Binary alloy on the lattice of corner-sharing octahedra, with V₁, V₂, V₂′, W₁ and W₂

The infinite lattice of corner-sharing octahedra consists of the integer points (x, y, z) with exactly one odd coordinate, with metric R² = x² + y² + z². Each site has an occupation n = 0 or 1, and H = Σ V nᵢnⱼ + Σ W nᵢnⱼnₖ, counting each pair once, with couplings labelled by symmetry class. A solute atom has n = 1, and a host atom n = 0. W₁ acts on every image of the equilateral triangle (1,0,0), (0,1,0), (0,0,1) (8/3 per site). W₂ acts on every image of the right triangle (−1,0,0), (1,0,0), (0,1,0) (4 per site).

class | R² | example | pairs per site
1 | 2 | (1,0,0) to (0,1,0) | 4
2 | 4 | (0,1,0) to (2,1,0), ends share 2 class-1 neighbours | 2
2′ | 4 | (−1,0,0) to (1,0,0), ends share 4 class-1 neighbours | 1

Bound the least energy per site E₀ at each concentration θ from 0 to 1, for (V₁, V₂, V₂′, W₁, W₂) = (20, 7, −5, −5, −3), (4, 1, 2, −1, 1), (10, 3, −3, −4, 3), (4, 1, 1, −2, −1) and (20, −6, 7, −5, 6).

With spatial averages θ = ⟨n⟩, P = ⟨nᵢnⱼ⟩ and T = ⟨nᵢnⱼnₖ⟩, the energy per site is E = 4V₁P₁ + 2V₂P₂ + V₂′P₂′ + (8/3)W₁T₁ + 4W₂T₂. An inequality that holds in every state of a small cluster can be averaged over all the cluster's symmetry images. That makes it a linear constraint on these moments in any configuration, periodic or not. Below, a, b, c, … are the values on a cluster's sites, in order, and brackets give the classes of their pairs. Coexisting domains of two structures attain the chord between their points (θ, E). Kanamori's method proves a chord to be E₀ by writing E minus the chord as a sum of nonnegative terms.

For (20, 7, −5, −5, −3), E = 80P₁ + 14P₂ − 5P₂′ − (40/3)T₁ − 12T₂. A search of periodic cells suggests these structures, with moments (θ, P₁, P₂, P₂′, T₁, T₂):
I: the pure host; (0, 0, 0, 0, 0, 0); E = 0
II: solute atoms only at (2,1,0), (2,3,0), (0,0,1), (1,2,2), (3,2,2), (0,0,3), with periods (4,0,0), (0,4,0), (0,0,4) (24-site cell, space group Pm-3n); (1/4, 0, 0, 1/4, 0, 0); E = −5/4
III: solute atoms only where 2x + z ≡ 0 mod 4 (6-site cell, space group P4₂/mmc); (1/3, 0, 1/6, 1/3, 0, 0); E = 2/3
IV: solute atoms only at (0,1,0), (1,2,0), (0,3,0), (0,0,1), (1,2,2), (0,0,3), with periods (2,0,2), (2,0,−2), (0,4,0) (12-site cell, space group P4₂/mcm); (1/2, 1/6, 1/6, 1/2, 0, 1/6); E = 67/6
V: host atoms only at (2,1,0), (2,3,0), (0,0,1), (1,2,2), (3,2,2), (0,0,3), with periods (4,0,0), (0,4,0), (0,0,4) (24-site cell, space group Pm-3n); (3/4, 1/2, 1/2, 3/4, 1/4, 1/2); E = 407/12
VI: the pure solute; (1, 1, 1, 1, 1, 1); E = 191/3

On the pair a (−1,0,0), b (1,0,0) [in class 2′], L₁ = ⟨b(1−a)⟩ = θ − P₂′ ≥ 0.
On the equilateral triangle a (1,0,0), b (0,1,0), c (0,0,1) [all pairs in class 1; abc in T₁], ⟨ab(1−c) + ac(1−b) + bc(1−a)⟩ = 3P₁ − 3T₁, so L₂ = P₁ − T₁ ≥ 0.
On (−1,0,0), (1,0,0), (0,1,0) [ac, bc in class 1; abc in T₂], ⟨ac(1−b) + bc(1−a)⟩ = 2P₁ − 2T₂, so L₃ = P₁ − T₂ ≥ 0.
Chord I–II is exact, as E + 5θ = 5L₁ + (40/3)L₂ + 12L₃ + (164/3)P₁ + 14P₂ ≥ 0.
On the square a (1,0,0), b (0,1,0), c (2,1,0), d (1,2,0) [ab, ac, bd, cd in class 1; ad, bc in 2], the integer N = a+b+c+d has ⟨N⟩ = 4θ and ⟨N²⟩ = 4θ + 8P₁ + 4P₂, so (N−1)(N−2) ≥ 0 gives L₄ = 1 − 4θ + 4P₁ + 2P₂ ≥ 0.
Chord II–III is exact, as E − (23θ − 7) = 5L₁ + (40/3)L₂ + 12L₃ + 7L₄ + (80/3)P₁ ≥ 0.
On the sites of L₂, L₅ = ⟨(1−a)(1−b)(1−c)⟩ = 1 − 3θ + 3P₁ − T₁ ≥ 0.
Chord III–IV is exact, as E − (63θ − 61/3) = 5L₁ + 12L₃ + 7L₄ + (40/3)L₅ ≥ 0.
On the sites of L₄, N = a+b+c+d has ⟨N⟩ = 4θ and ⟨N²⟩ = 4θ + 8P₁ + 4P₂, so (N−2)(N−3) ≥ 0 gives L₆ = 3 − 8θ + 4P₁ + 2P₂ ≥ 0.
Chord IV–V is exact, as E − (91θ − 103/3) = 5L₁ + 12L₃ + (40/3)L₅ + 7L₆ ≥ 0.
On (0,1,0), (2,1,0) [in class 2], L₇ = ⟨(1−a)(1−b)⟩ = 1 − 2θ + P₂ ≥ 0.
On (1,0,0), (0,1,0) [in class 1], L₈ = ⟨(1−a)(1−b)⟩ = 1 − 2θ + P₁ ≥ 0.
Chord V–VI is exact, as E − (119θ − 166/3) = 5L₁ + 12L₃ + (40/3)L₅ + 14L₇ + 28L₈ ≥ 0.

The formation energies E − (191/3)θ are −103/6 (II), −185/9 (III), −62/3 (IV) and −83/6 (V). A linear program at fixed θ also bounds E₀, starting from the range that the one-site moment leaves each term alone (Fréchet's inequalities). The table gives its bound at the θ of II, III, IV and V as larger clusters are admitted, and the worst gap there, relative to the 671/81 by which III beats a random arrangement with the same θ, which has E = 725/81.

θ | 1/4 | 1/3 | 1/2 | 3/4 | gap
each term alone (Fréchet) | −91/12 | −91/9 | −91/6 | 97/4 | 318%
plus L on ≤ 3 sites | −5/4 | −5/3 | 53/6 | 407/12 | 28%
plus L on ≤ 4 sites | −5/4 | 2/3 | 67/6 | 407/12 | 0

For (4, 1, 2, −1, 1), E = 16P₁ + 2P₂ + 2P₂′ − (8/3)T₁ + 4T₂. The candidates are:
I: θ = 0, E = 0
VII: solute atoms only at (1,0,0), with periods (2,2,0), (2,0,2), (0,2,2) (6-site cell, space group I4/mmm); (1/6, 0, 0, 0, 0, 0); E = 0
VIII: solute atoms only at (0,0,−1), (2,1,0), (0,3,0), (0,0,1), (1,2,2), (3,2,2), with periods (4,0,0), (2,4,0), (2,0,4) (24-site cell, space group I4/mcm); (1/4, 0, 0, 1/6, 0, 0); E = 1/3
III: θ = 1/3, E = 1
IX: solute atoms only where x − y + z ≡ 1 mod 4 (6-site cell, space group R-3m); (1/2, 1/4, 0, 0, 1/8, 0); E = 11/3
X: host atoms only at (0,0,1), (0,1,2), with periods (2,2,0), (2,0,2), (0,2,2) (6-site cell, space group Imma); (2/3, 5/12, 1/3, 1/3, 1/4, 1/6); E = 8
XI: host atoms only at (1,0,0), with periods (2,2,0), (2,0,2), (0,2,2) (6-site cell, space group I4/mmm); (5/6, 2/3, 2/3, 2/3, 1/2, 1/2); E = 14
VI: θ = 1, E = 64/3

Chord I–VII is exact, as E = (8/3)L₂ + (40/3)P₁ + 2P₂ + 2P₂′ + 4T₂ ≥ 0.
On the regular octahedron a (0,0,−1), b (0,−1,0), c (−1,0,0), d (1,0,0), e (0,1,0), f (0,0,1) [ab, ac, ad, ae, bc, bd, bf, ce, cf, de, df, ef in 1; af, be, cd in 2′], N = a+b+c+d+e+f has ⟨N⟩ = 6θ and ⟨N²⟩ = 6θ + 24P₁ + 6P₂′, so (N−1)(N−2) ≥ 0 gives L₉ = 1 − 6θ + 12P₁ + 3P₂′ ≥ 0.
Chord VII–VIII is exact, as E − (4θ − 2/3) = (8/3)L₂ + (2/3)L₉ + (16/3)P₁ + 2P₂ + 4T₂ ≥ 0.
Chord VIII–III is exact, as E − (8θ − 5/3) = (8/3)L₂ + L₄ + (2/3)L₉ + (4/3)P₁ + 4T₂ ≥ 0.
On the square a (0,−1,0), b (−1,0,0), c (1,0,0), d (0,1,0), add these lines, whose means follow the arrows:
  a + b + c + d → 4θ
  −2(ab + ac + bd + cd) → −8P₁
  −2(ad + bc) → −4P₂′
  3(abc + abd + acd + bcd) → 12T₂
Over 2⁴ states the least sum is 0, so L₁₀ = θ − 2P₁ − P₂′ + 3T₂ ≥ 0.
On a (0,−1,0), b (−1,0,0), c (1,0,0), d (0,1,0), e (0,0,1), add:
  −2(a + b + c + d) − 3e → −11θ
  2(ae + be + ce + de) + ab + ac + bd + cd → 12P₁
  ad + bc → 2P₂′
  −(abe + ace + bde + cde) → −4T₁
  −(ade + bce) → −2T₂
Over 2⁵ states the least sum is −3, so L₁₁ = 3 − 11θ + 12P₁ + 2P₂′ − 4T₁ − 2T₂ ≥ 0.
On the sites of L₉, N = a+b+c+d+e+f has ⟨N⟩ = 6θ and ⟨N²⟩ = 6θ + 24P₁ + 6P₂′, so (N−2)(N−3) ≥ 0 gives L₁₂ = 1 − 4θ + 4P₁ + P₂′ ≥ 0.
Chord III–IX is exact, as E − (16θ − 13/3) = L₄ + (2/3)L₁₀ + (2/3)L₁₁ + (4/3)L₁₂ + (10/3)T₂ ≥ 0.
On the sites of L₉, N = a+b+c+d+e+f has ⟨N⟩ = 6θ and ⟨N²⟩ = 6θ + 24P₁ + 6P₂′, so (N−3)(N−4) ≥ 0 gives L₁₃ = 2 − 6θ + 4P₁ + P₂′ ≥ 0.
Chord IX–X is exact, as E − (26θ − 28/3) = (4/9)L₆ + (10/9)L₇ + (16/9)L₁₀ + (2/3)L₁₁ + (22/9)L₁₃ ≥ 0.
On the tetrahedron a (−1,0,0), b (1,0,0), c (0,1,0), d (0,0,1) [ac, ad, bc, bd, cd in 1; ab in 2′; abc, abd in T₂; acd, bcd in T₁], ⟨a(1−b)(1−c)(1−d) + b(1−a)(1−c)(1−d) + 2cd(1−a)(1−b)⟩ = 2θ − 2P₁ − 2P₂′ − 2T₁ + 4T₂, so L₁₄ = θ − P₁ − P₂′ − T₁ + 2T₂ ≥ 0.
On the sites of L₉, N = a+b+c+d+e+f has ⟨N⟩ = 6θ and ⟨N²⟩ = 6θ + 24P₁ + 6P₂′, so (N−4)(N−5) ≥ 0 gives L₁₅ = 10 − 24θ + 12P₁ + 3P₂′ ≥ 0.
Chord X–XI is exact, as E − (36θ − 16) = (2/3)L₅ + 2L₇ + 2L₁₄ + (4/3)L₁₅ ≥ 0.
On the sites of L₁, L₁₆ = ⟨(1−a)(1−b)⟩ = 1 − 2θ + P₂′ ≥ 0.
Chord XI–VI is exact, as E − (44θ − 68/3) = (2/3)L₅ + 2L₇ + 16L₈ + 2L₁₄ + 4L₁₆ ≥ 0.
The formation energies E − (64/3)θ are −32/9 (VII), −5 (VIII), −55/9 (III), −7 (IX), −56/9 (X) and −34/9 (XI). At θ = 1/2 the linear program's bound, with Fréchet's inequalities always kept, drops from 11/3 to 43/12 without L₁₀ and 10/3 without L₁₁. No other single L matters there.

For (10, 3, −3, −4, 3), E = 40P₁ + 6P₂ − 3P₂′ − (32/3)T₁ + 12T₂. The candidates are:
I: θ = 0, E = 0
II: θ = 1/4, E = −3/4
III: θ = 1/3, E = 0
XII: solute atoms only where 3x + 2y + z ≡ 0, 1, 4, 7 mod 8 (12-site cell, space group Cmme); (1/2, 5/24, 1/12, 1/3, 1/8, 1/12); E = 15/2
X: θ = 2/3, E = 17
XI: θ = 5/6, E = 88/3
VI: θ = 1, E = 133/3

Chord I–II is exact, as E + 3θ = 3L₁ + (32/3)L₂ + (88/3)P₁ + 6P₂ + 12T₂ ≥ 0.
Chord II–III is exact, as E − (9θ − 3) = 3L₁ + (32/3)L₂ + 3L₄ + (52/3)P₁ + 12T₂ ≥ 0.
On the regular octahedron a (0,0,−1), b (0,−1,0), c (−1,0,0), d (1,0,0), e (0,1,0), f (0,0,1), add:
  5(a + b + c + d + e + f) → 30θ
  −6(ab + ac + ad + ae + bc + bd + bf + ce + cf + de + df + ef) → −72P₁
  −10(af + be + cd) → −30P₂′
  3(abc + abd + ace + ade + bcf + bdf + cef + def) → 24T₁
  7(abe + abf + acd + acf + adf + aef + bcd + bce + bde + bef + cde + cdf) → 84T₂
Over 2⁶ states the least sum is 0, so L₁₇ = 5θ − 12P₁ − 5P₂′ + 4T₁ + 14T₂ ≥ 0.
Chord III–XII is exact, as E − (45θ − 15) = 3L₄ + (25/3)L₅ + (11/9)L₁₁ + L₁₄ + (8/9)L₁₇ ≥ 0.
Chord XII–X is exact, as E − (57θ − 21) = (25/3)L₅ + 3L₆ + (11/9)L₁₁ + L₁₄ + (8/9)L₁₇ ≥ 0.
On the sites of L₁₇, add:
  8(a + b + c + d + e + f) → 48θ
  −6(ab + ac + ad + ae + bc + bd + bf + ce + cf + de + df + ef) → −72P₁
  −16(af + be + cd) → −48P₂′
  abc + abd + ace + ade + bcf + bdf + cef + def → 8T₁
  6(abe + abf + acd + acf + adf + aef + bcd + bce + bde + bef + cde + cdf) → 72T₂
Over 2⁶ states the least sum is 0, so L₁₈ = 6θ − 9P₁ − 6P₂′ + T₁ + 9T₂ ≥ 0.
Chord X–XI is exact, as E − (74θ − 97/3) = 12L₅ + 6L₇ + (4/3)L₁₅ + L₁₆ + (4/3)L₁₈ ≥ 0.
Chord XI–VI is exact, as E − (90θ − 137/3) = (14/3)L₅ + 6L₇ + 32L₈ + 6L₁₄ + 3L₁₆ ≥ 0.
The formation energies E − (133/3)θ are −71/6 (II), −133/9 (III), −44/3 (XII), −113/9 (X) and −137/18 (XI). At θ = 1/3 the linear program's bound drops from 0 to −1 without L₄. No other single L matters there.

For (4, 1, 1, −2, −1), E = 16P₁ + 2P₂ + P₂′ − (16/3)T₁ − 4T₂. The candidates are:
I: θ = 0, E = 0
VII: θ = 1/6, E = 0
VIII: θ = 1/4, E = 1/6
III: θ = 1/3, E = 2/3
XIII: solute atoms only at (1,0,0), (3,0,0), (0,1,0), (0,3,0), (0,0,1), (0,0,3), with periods (2,2,2), (2,−2,2), (−2,2,2) (12-site cell, space group Im-3m); (1/2, 1/4, 0, 1/2, 1/4, 1/4); E = 13/6
VI: θ = 1, E = 29/3

Chord I–VII is exact, as E = (16/3)L₂ + 4L₃ + (20/3)P₁ + 2P₂ + P₂′ ≥ 0.
Chord VII–VIII is exact, as E − (2θ − 1/3) = (16/3)L₂ + 4L₃ + (1/3)L₉ + (8/3)P₁ + 2P₂ ≥ 0.
On the sites of L₁₇, add:
  −8(a + b + c + d + e + f) → −48θ
  8(ab + ac + ad + ae + bc + bd + bf + ce + cf + de + df + ef) → 96P₁
  8(af + be + cd) → 24P₂′
  −(abc + abd + ace + ade + bcf + bdf + cef + def) → −8T₁
  −6(abe + abf + acd + acf + adf + aef + bcd + bce + bde + bef + cde + cdf) → −72T₂
Over 2⁶ states the least sum is −8, so L₁₉ = 1 − 6θ + 12P₁ + 3P₂′ − T₁ − 9T₂ ≥ 0.
Chord VIII–III is exact, as E − (6θ − 4/3) = (26/5)L₂ + (14/5)L₃ + L₄ + (1/5)L₉ + (2/15)L₁₉ ≥ 0.
Chord III–XIII is exact, as E − (9θ − 7/3) = (1/3)L₁ + 4L₂ + L₄ + (8/9)L₅ + (4/9)L₁₉ ≥ 0.
Chord XIII–VI is exact, as E − (15θ − 16/3) = 2L₂ + L₃ + 3L₅ + 2L₇ + (1/3)L₁₉ ≥ 0.
The formation energies E − (29/3)θ are −29/18 (VII), −9/4 (VIII), −23/9 (III) and −8/3 (XIII).

For (20, −6, 7, −5, 6), E = 80P₁ − 12P₂ + 7P₂′ − (40/3)T₁ + 24T₂. The candidates are:
I: θ = 0, E = 0
XIV: solute atoms only where z ≡ 1 mod 4 (6-site cell, space group P4/mmm); (1/6, 0, 1/6, 0, 0, 0); E = −2
XV: solute atoms only where y ≡ 1 mod 2 (3-site cell, space group P4/mmm); (1/3, 0, 1/3, 1/3, 0, 0); E = −5/3
XVI: solute atoms only at (1,0,0), (0,0,1), (1,0,2), with periods (2,0,0), (0,2,0), (0,0,4) (6-site cell, space group Pmmm); (1/2, 1/6, 1/2, 1/3, 0, 1/12); E = 35/3
XVII: host atoms only at (0,1,0), (0,0,1), (0,2,1), (0,1,2), with periods (2,0,0), (0,4,0), (0,0,4) (12-site cell, space group P4/mmm); (2/3, 5/12, 2/3, 1/3, 1/4, 1/6); E = 85/3
XVIII: host atoms only where z ≡ 1 mod 4 (6-site cell, space group P4/mmm); (5/6, 2/3, 5/6, 2/3, 1/2, 1/2); E = 160/3
VI: θ = 1, E = 257/3

On the sites of L₇, L₂₀ = ⟨b(1−a)⟩ = θ − P₂ ≥ 0.
Chord I–XIV is exact, as E + 12θ = (40/3)L₂ + 12L₂₀ + (200/3)P₁ + 7P₂′ + 24T₂ ≥ 0.
Chord XIV–XV is exact, as E − (2θ − 7/3) = (40/3)L₂ + (7/3)L₉ + 12L₂₀ + (116/3)P₁ + 24T₂ ≥ 0.
Chord XV–XVI is exact, as E − (80θ − 85/3) = (16/3)L₅ + (13/3)L₁₁ + 10L₁₂ + (7/3)L₁₇ + 12L₂₀ ≥ 0.
Chord XVI–XVII is exact, as E − (100θ − 115/3) = (16/3)L₅ + (13/3)L₁₁ + 10L₁₃ + (7/3)L₁₇ + 12L₂₀ ≥ 0.
Chord XVII–XVIII is exact, as E − (150θ − 215/3) = 16L₅ + (14/3)L₁₅ + 9L₁₆ + (8/3)L₁₈ + 12L₂₀ ≥ 0.
Chord XVIII–VI is exact, as E − (194θ − 325/3) = (4/3)L₅ + 88L₈ + 12L₁₄ + 19L₁₆ + 12L₂₀ ≥ 0.
The formation energies E − (257/3)θ are −293/18 (XIV), −272/9 (XV), −187/6 (XVI), −259/9 (XVII) and −325/18 (XVIII).

The searches whose results were kept took 1 s.